Bounds on the addition energy of an 11-site piece of the triangular lattice in the extended Hubbard model

The sites, with one orbital each, lie on a triangular grid:

         1
   2   3
 4   5   6   7
           8   9  10
                11

The 16 nearest-neighbour bonds are 2–3, 4–5–…–11, 1–3, 2–4, 2–5, 3–5, 3–6, 6–8, 7–9 and 9–11. The Hamiltonian is H = −t Σ hᵢⱼ + U Σ nᵢ↑nᵢ↓ + V Σ (nᵢ − 1)(nⱼ − 1), where hᵢⱼ = Σσ (c†ᵢσ cⱼσ + h.c.) hops along a bond. Here t = 1, U = 4 and V = 1 on the bonds, so energies are in units of t.

E(N) is the lowest energy of this finite lattice model with N electrons and any spin. We bound Δ = E(11) + E(9) − 2E(10).

Bounds are rounded outwards (lower ones down, upper ones up). Differences and percentages come from the printed numbers.

The one-electron levels are −3.271, −2.590, −1.451, −0.747, 0.120, 0.738, 1 (twice), 1.309, 1.745 and 2.146, so 10 free electrons close a shell below a gap of 0.618. Site by site, the frontier orbitals are (0.52, 0.25, −0.06, 0.32, −0.29, −0.48, 0.21, 0.21, 0.25, −0.22, −0.22) at 0.120 and (0.40, −0.59, −0.29, 0.53, 0.20, 0.21, −0.03, −0.03, −0.15, 0.09, 0.09) at 0.738. The interaction alone is least for occupations such as 11111110110, 11111111110 and 11111111111, with 9, 10 and 11 electrons.

energy | N = 9 | N = 10 | N = 11 | second difference
free electrons | −15.998 | −15.878 | −15.140 | 0.618
least interaction energy | 0 | 0 | 0 | 0
best determinant found (upper bounds) | −10.750 | −8.971 | −6.871 | 0.321
Lanczos vector (upper bounds) | −11.825 | −10.365 | −8.080 | 0.825

The Lanczos vectors have spins 1/2, 0 and 1/2. To prove Δ > 0, lower bounds on E(9) and E(11) must add up to more than 2×(−10.365) = −20.730. For each N we minimize ⟨H⟩ over moments for which ⟨A†B⟩ is a positive semidefinite matrix and ⟨A†(Σnᵢ − N)⟩ = 0, averaging over the four permutations of the sites that preserve H, and verify the dual solution in interval arithmetic. For N = 9 and 11 every multiplet has a member with total Sᶻ = ½, so that is fixed too. Rung 0 draws A and B from 1, cᵢσ, nᵢ, nᵢ↑nᵢ↓, cᵢ↑cᵢ↓ and the spins Sᵢ, and each later rung adds a family, all together with adjoints, spin-rotated images and i ↔ j.

rung | added | most moments | seconds | E(9) ≥ | E(10) ≥ | E(11) ≥ | Δ ≥ | Δ ≤
0 | – | 515 | 0.5 | −16.627 | −16.010 | −14.664 | −10.561 | 12.115
1 | nᵢ↓cᵢ↑ on the 11 sites | 739 | 0.9 | −13.914 | −12.898 | −10.882 | −4.066 | 5.891
2 | Sᶻᵢcⱼ↑ + S⁻ᵢcⱼ↓ on the 16 bonds | 1984 | 10 | −13.583 | −12.228 | −10.000 | −2.853 | 4.551
3 | nᵢcⱼ↑ on the 16 bonds | 3862 | 50 | −12.141 | −10.856 | −8.685 | −0.096 | 1.807

No rung decides the sign of Δ, which the trial states put at 0.825. The last brackets on the three energies are 0.316, 0.491 and 0.605 wide, which makes that on Δ 1.903 wide, or 231% of the trial states' |Δ|.

Rung 2 gives these bounds when it is told less about the sector.

rung 2 with | E(9) ≥ | E(10) ≥ | E(11) ≥ | Δ ≥ | Δ ≤
no condition on Sᶻ | −13.631 | −12.228 | −10.028 | −2.929 | 4.551
only ⟨Σnᵢ⟩ = N | −13.711 | −12.300 | −10.085 | −3.066 | 4.695

These are some of the last rung's uncertified moments, with the symmetry-averaged trial states' in brackets.

moment | N = 9 | N = 10 | N = 11
⟨n₁⟩ | 0.897 (0.901) | 0.992 (1.030) | 1.053 (1.055)
⟨n₂⟩ | 0.779 (0.793) | 0.913 (0.922) | 0.998 (0.949)
⟨n₃⟩ | 0.921 (0.925) | 0.976 (0.998) | 1.013 (1.016)
⟨n₄⟩ | 0.868 (0.865) | 0.959 (0.941) | 1.021 (0.968)
⟨n₅⟩ | 0.738 (0.707) | 0.864 (0.893) | 0.965 (0.999)
⟨n₆⟩ | 0.904 (0.925) | 1.013 (1.086) | 1.027 (0.995)
⟨n₇⟩ | 0.753 (0.754) | 0.804 (0.755) | 1.006 (1.111)
Σ⟨nᵢ↑nᵢ↓⟩ | 0.931 (0.989) | 1.163 (1.307) | 1.438 (1.505)

Around other electron numbers, rung 2 gives:

N | E(N) ≥ | E(N) ≤ | Δ ≥ | trial Δ | Δ ≤
6 | −12.408 | −10.809 | – | – | –
7 | −13.717 | −12.130 | −2.378 | 0.941 | 4.115
8 | −14.230 | −12.510 | −2.280 | 1.065 | 4.505
9 | −13.583 | −11.825 | −2.808 | 0.775 | 4.291
10 | −12.228 | −10.365 | −2.853 | 0.825 | 4.551
11 | −10.000 | −8.080 | −3.227 | 0.692 | 4.532
12 | −7.159 | −5.103 | −3.418 | 0.373 | 4.485
13 | −3.624 | −1.753 | −2.990 | 0.948 | 4.690
14 | 0.663 | 2.545 | – | – | –